Boundary terms in a cluster bound for the Hubbard model on the square lattice at n = 3/8

Spin-½ electrons move on an infinite two-dimensional lattice. The bond vectors, in the lattice basis, are (1,0), (0,1). Each site has four bonds.

  H = −Σ_bonds t T_ij + Σ_sites U d_i,

with T_ij = Σ_σ (c†_iσ c_jσ + h.c.), n_i = n_i↑ + n_i↓ and d_i = n_i↑ n_i↓. Here t = 1 and U = 10. There are n = 3/8 electrons per site, and e is the ground-state energy per site.

Take the cluster 01 02 10 11 12 21, with sites numbered 1 to 6 in that order. Sites are named by position, so 10 is the site at (1,0). Which equalities between the means of equivalent operators raise its lower bound on e most, starting from equal weights?

Bounds are rounded outwards (lower ones down, upper ones up). Gaps and percentages come from the printed numbers.

Averaging a ground state over the lattice's symmetries keeps its energy and gives equivalent terms equal means. So if a cluster operator h has the same total coefficient, for each type of term, as one cell of H − μ Σ n_i, then e − 0.375μ = ⟨h⟩, which is at least the lowest level λ of h over all sectors of particle number and Sᶻ. Each bound has its own best μ, and a cluster's means refer to a mixture of the lowest states of h with the right density. The cluster has the bonds 12 14 25 34 45 46. Equal weights give
  h = −(1/3)(T_12 + T_14 + T_25 + T_34 + T_45 + T_46) + (5/3)(d_1 + d_2 + d_3 + d_4 + d_5 + d_6) − μ[(1/6)(n_1 + n_2 + n_3 + n_4 + n_5 + n_6)],
and e ≥ −1.3639 at μ ≈ −0.82. The largest sector has 400 states. Some of the means that should agree are (uncertified)
  d_1 0.010, d_2 0.009, d_3 0.002, d_4 0.036;
  T_12 0.747, T_14 0.820, T_34 0.651;
  n_1 0.399, n_2 0.417, n_3 0.222, n_4 0.590.

Upper bounds come from trial states. Uncorrelated sites, filled at random so as to minimize just the on-site terms, have energy 0. A Hartree–Fock state in a quadrupled cell (local spins up to 0.13, hardly any net spin) gives e ≤ −0.7858. Separate strips holding 7/8 of the bonds, in matrix-product states of bond dimension 120, give e ≤ −0.8724. A gap is the distance from a lower bound to −0.8724, relative to the energy 0.8724 gained over the uncorrelated sites.

If operators F and G are equivalent in the lattice, a multiple of F − G may be added to h, and the best one forces ⟨F⟩ = ⟨G⟩. Below, operators are averaged over the permutations generated by (1 5)(3 6). We write X_ij = Σ_σ (c†_iσ c_jσ + h.c.) n_i,−σ and Y_ij = Σ_σ (c†_iσ c_jσ + h.c.)(n_i,−σ − n_j,−σ)². For the five types of operator whose means disagree most, among simple ones on up to three orbitals, imposing just the most violated relation gives
  n_4 − n_3, with mean 0.368: e ≥ −1.2770;
  T_15 − T_13, with mean 0.320: e ≥ −1.3252;
  n_4 T_12 − n_3 T_46, with mean 0.271: e ≥ −1.3105;
  Y_24 − Y_36, with mean 0.221: e ≥ −1.3292;
  n_4 T_15 − n_4 T_13, with mean 0.191: e ≥ −1.3291.
Each step below makes such trials and keeps the best, reoptimizing all coefficients. An arrow is a translation, and ~ another symmetry.
step | F | G | their sites | ⟨F⟩, ⟨G⟩ before | both after | lower bound | its rise as a share of the starting gap
1 | n_4 | n_3 | 11 → 10 | 0.590, 0.222 | 0.376 | −1.2770 | 18%
2 | n_4 T_15 | n_4 T_13 | 11 01 12 ~ 11 01 10 | 0.170, 0.095 | 0.132 | −1.2612 | 3.2%
3 | X_43 | X_34 | 11 10 ~ 10 11 | 0.102, 0.045 | 0.071 | −1.2492 | 2.4%
4 | n_3 T_15 | n_1 T_56 | 10 01 12 ~ 01 12 21 | 0.182, 0.143 | 0.168 | −1.2472 | 0.4%
5 | n_4 T_12 | n_1 T_34 | 11 01 02 ~ 01 10 11 | 0.184, 0.153 | 0.177 | −1.2449 | 0.5%
6 | n_1 T_35 | n_3 T_16 | 01 10 12 ~ 10 01 21 | 0.143, 0.114 | 0.129 | −1.2435 | 0.3%
7 | n_4 T_23 | n_1 T_23 | 11 02 10 ~ 01 02 10 | 0.111, 0.085 | 0.106 | −1.2417 | 0.4%
8 | n_1 n_4 | n_1 n_2 | 01 11 ~ 01 02 | 0.092, 0.071 | 0.086 | −1.2399 | 0.4%
9 | T_15 | T_13 | 01 12 ~ 01 10 | 0.609, 0.578 | 0.582 | −1.2387 | 0.2%

At step 3 the largest mismatch, 0.084 between Y_24 and Y_36, would have gained 0.0036, against 0.0120 for the one kept. Steps 2, 3, 4, 5, 6, 7, 8 and 9 bring in operators that h did not contain. Rounded to three decimals, the final certificate, at μ = −1.025, adds to h
  0.232(n_4 − n_3) + 0.089(n_4 T_15 − n_4 T_13) + 0.462(X_43 − X_34) + 0.072(n_3 T_15 − n_1 T_56) + 0.246(n_4 T_12 − n_1 T_34) + 0.131(n_1 T_35 − n_3 T_16) + 0.106(n_4 T_23 − n_1 T_23) + 0.229(n_1 n_4 − n_1 n_2) + 0.081(T_15 − T_13).
With 0, 1, 2, … electrons the lowest levels are about 0.00, −0.53, −0.854, −0.854, −0.853, −0.71, −0.15, 1.02, 2.40, 4.17, 6.12, 8.91, 12.05. The proved minimum gives e ≥ −0.8544 − 1.025 × 0.375 ≥ −1.2388. A separate certificate, not shown, has less rounded coefficients, and its own minimum over all particle numbers gives −1.2387.

Optimizing the weights of H's terms imposes 8 relations and gives −1.2543. Whole families, with S_i the spin at i, P_ij = c†_i↑ c†_i↓ c_j↓ c_j↑ + h.c., S_ij = ½ c†_i σ c_j + h.c. (σ being the Pauli matrices) and R_kij = c†_k↑ c†_k↓ (c_i↓ c_j↑ + c_j↓ c_i↑) + h.c., add to that:
family | more relations | lower bound | share of that gap closed
+ n_k T_ij | 18 | −1.2354 | 4.9%
+ T_ij | 3 | −1.2368 | 4.6%
+ R_kij | 18 | −1.2373 | 4.5%
+ n_k S_i·S_j | 18 | −1.2414 | 3.4%
+ S_k·S_ij | 18 | −1.2433 | 2.9%
+ X_ij | 12 | −1.2455 | 2.3%
+ Y_ij | 5 | −1.2471 | 1.9%
+ S_i·S_j | 5 | −1.2484 | 1.5%
+ d_k T_ij | 18 | −1.2488 | 1.4%
+ n_i n_j | 5 | −1.2491 | 1.4%
+ P_ij | 5 | −1.2492 | 1.3%
+ n_i d_j | 12 | −1.2514 | 0.8%
+ n_k n_i n_j | 6 | −1.2520 | 0.6%
+ the families on up to two orbitals together | 52 | −1.2328 | 5.6%
The first eight families' largest mismatches at the optimized weights are n_4 T_15 0.166 against n_1 T_24 0.104; T_36 0.686 against T_24 0.543; R_145 0.069 against R_412 0.050; n_1 S_5·S_6 0.000 against n_3 S_1·S_5 −0.010; S_3·S_14 −0.095 against S_1·S_45 −0.124; X_15 0.079 against X_13 0.061; Y_15 0.158 against Y_13 0.120; S_1·S_3 −0.043 against S_1·S_5 −0.073.
The families d_i d_j and d_k S_i·S_j, with 23 relations in all, gain next to nothing alone and have no row. The last row took 2 s from a warm start, and the nine chosen relations reach 95% of its gain over their starting point.

The gap 0.3604 of the best bound splits among the terms of H by the difference of their uncertified means:
term | coefficient per site | mean in the bound | in the best trial state | part of the gap
d_i | 10 | 0.008 | 0.005 | −0.030
T_ij | −2 | 0.657 | 0.462 | 0.390

Result: −1.2328 ≤ e ≤ −0.8724, a gap of 41%. The lower bound comes from adding the families on up to two orbitals together, by a separate certificate that is not shown. The best mean-field energy found, −0.7858, is too high by 0.0866 to 0.4470.